Anisotropic chiral Rabi model: which of two sectors lies lower

A doublet (σz = ±1, σ₊ = σ₋† = |↑⟩⟨↓|) couples to untruncated oscillators a and b. In units of a's quantum,
H = a†a + 1.25b†b + 1.5σz + 0.4(aσ₊ + a†σ₋) + 1.5(b†σ₊ + bσ₋).
E₁ is the lowest energy among the states that H connects to |0,0,↓⟩ (no quanta in a, none in b), and E₂ the same for |0,1,↓⟩. Enclose E₂ − E₁.

Bounds are rounded outwards (lower ones down, upper ones up), and pivots are rounded down. Gaps come from the printed numbers.

First sector. aσ₊ annihilates |0,0,↓⟩, and b†σ₊ and a†σ₋ alternately generate |0,0,↓⟩, |0,1,↑⟩, |1,1,↓⟩, |1,2,↑⟩, |2,2,↓⟩, …. In this chain d(n) = ⟨n|H|n⟩ and β(n) = ⟨n−1|H|n⟩², counting sites from 0.
|j,j,↓⟩: d(2j) = j + 1.25j − 1.5 = 2.25j − 1.5, β(2j) = 0.16j.
|j,j+1,↑⟩: d(2j+1) = j + 1.25(j+1) + 1.5 = 2.25j + 2.75, β(2j+1) = 2.25(j+1).
Thus d = −1.5, 2.75, 0.75, 5, 3, 7.25, 5.25, 9.5, … and β = 0, 2.25, 0.16, 4.5, 0.32, 6.75, 0.48, 9, ….

Second sector. aσ₊ annihilates |0,1,↓⟩, and b†σ₊ and a†σ₋ alternately generate |0,1,↓⟩, |0,2,↑⟩, |1,2,↓⟩, |1,3,↑⟩, |2,3,↓⟩, ….
|j,j+1,↓⟩: d(2j) = j + 1.25(j+1) − 1.5 = 2.25j − 0.25, β(2j) = 0.16j.
|j,j+2,↑⟩: d(2j+1) = j + 1.25(j+2) + 1.5 = 2.25j + 4, β(2j+1) = 2.25(j+2).
Thus d = −0.25, 4, 2, 6.25, 4.25, 8.5, 6.5, 10.75, … and β = 0, 4.5, 0.16, 6.75, 0.32, 9, 0.48, 11.25, ….

In the first sector, ψ = (50, −16, 3, −1) has Σψ² = 2766 and Σdψ² = −3750 + 704 + 6.75 + 5 = −3034.25, and the links subtract 2(800√2.25 + 48√0.16 + 3√4.5) ≥ 2451.1, so ⟨H⟩ ≤ (−3034.25 − 2451.1)/2766 ≤ −1.983. For any weight q > 0, a link can lower the energy by at most qψ(n)² + (β/q)ψ(n−1)², by a completed square. So H ≥ diag R, with R(n) = d(n) − q(n) − β(n+1)/q(n+1) and q(0) = 0. In the second sector, q(2j) = 2j and q(2j+1) = 2(j+2) give
R(2j) = 2.25j − 0.25 − 2j − 1.125 = 0.25j − 1.375,
R(2j+1) = 2.25j + 4 − 2(j+2) − 0.08 = 0.25j − 0.08.
Beyond site 3, R(n) ≥ R(4) = −0.875 ≥ x = −1.14, so there the pivots of H − x, eliminated inwards by p(n) = d(n) − x − β(n+1)/p(n+1), are at least q(n). From q(4) = 4, rounding down:
p(3): 7.39 − 0.32/4 → 7.31
p(2): 3.14 − 6.75/7.31 → 2.216
p(1): 5.14 − 0.16/2.216 → 5.067
p(0): 0.89 − 4.5/5.067 → 0.001
All are positive, so E₂ ≥ −1.14 > −1.983 ≥ E₁.

Conversely, for E₂, ψ = (50, −21, 4, −1) has Σψ² = 2958 and Σdψ² = −625 + 1764 + 32 + 6.25 = 1177.25, and the links subtract 2(1050√4.5 + 84√0.16 + 4√6.75) ≥ 4542.7, so ⟨H⟩ ≤ (1177.25 − 4542.7)/2958 ≤ −1.137. For E₁, q(2j) = 1.25j and q(2j+1) = 2(j+1) give
R(2j) = 2.25j − 1.5 − 1.25j − 1.125 = j − 2.625,
R(2j+1) = 2.25j + 2.75 − 2(j+1) − 0.128 = 0.25j + 0.622.
Beyond site 3, R(n) ≥ R(4) = −0.625 ≥ x = −1.985, and from q(4) = 2.5:
p(3): 6.985 − 0.32/2.5 → 6.857
p(2): 2.735 − 4.5/6.857 → 2.078
p(1): 4.735 − 0.16/2.078 → 4.658
p(0): 0.485 − 2.25/4.658 → 0.001
Hence 0.843 ≤ E₂ − E₁ ≤ −1.137 + 1.985 = 0.848.

With more digits, and the two gaps' sum relative to the splitting of about 0.845:
last site kept | E₁ | E₂ | both gaps/splitting | decided | time
1 | [−1.989, −1.976] | [−1.140, −1.127] | 0.031 | yes | 6 ms
2 | [−1.9854, −1.9814] | [−1.1394, −1.1351] | 0.0098 | yes | 6 ms
3 | [−1.983229, −1.983186] | [−1.138271, −1.138222] | 1.1e-4 | yes | 6 ms
So 0.844915 ≤ E₂ − E₁ ≤ 0.845007 from the last row, against 1.25 without the coupling. The last row's upper states have ⟨a†a⟩ ≈ 0.00375, ⟨b†b⟩ ≈ 0.0977 and ⟨σz⟩ ≈ −0.812, against ⟨a†a⟩ ≈ 0.00539, ⟨b†b⟩ ≈ 1.15 and ⟨σz⟩ ≈ −0.702 (uncertified).

With the couplings scaled by λ:
λ | E₂ − E₁
0.25 | [1.21, 1.22]
0.5 | [1.12, 1.13]
0.75 | [0.998, 0.999]
1 | [0.844, 0.846]
1.25 | [0.680, 0.681]
1.5 | [0.510, 0.511]
2 | [0.176, 0.177]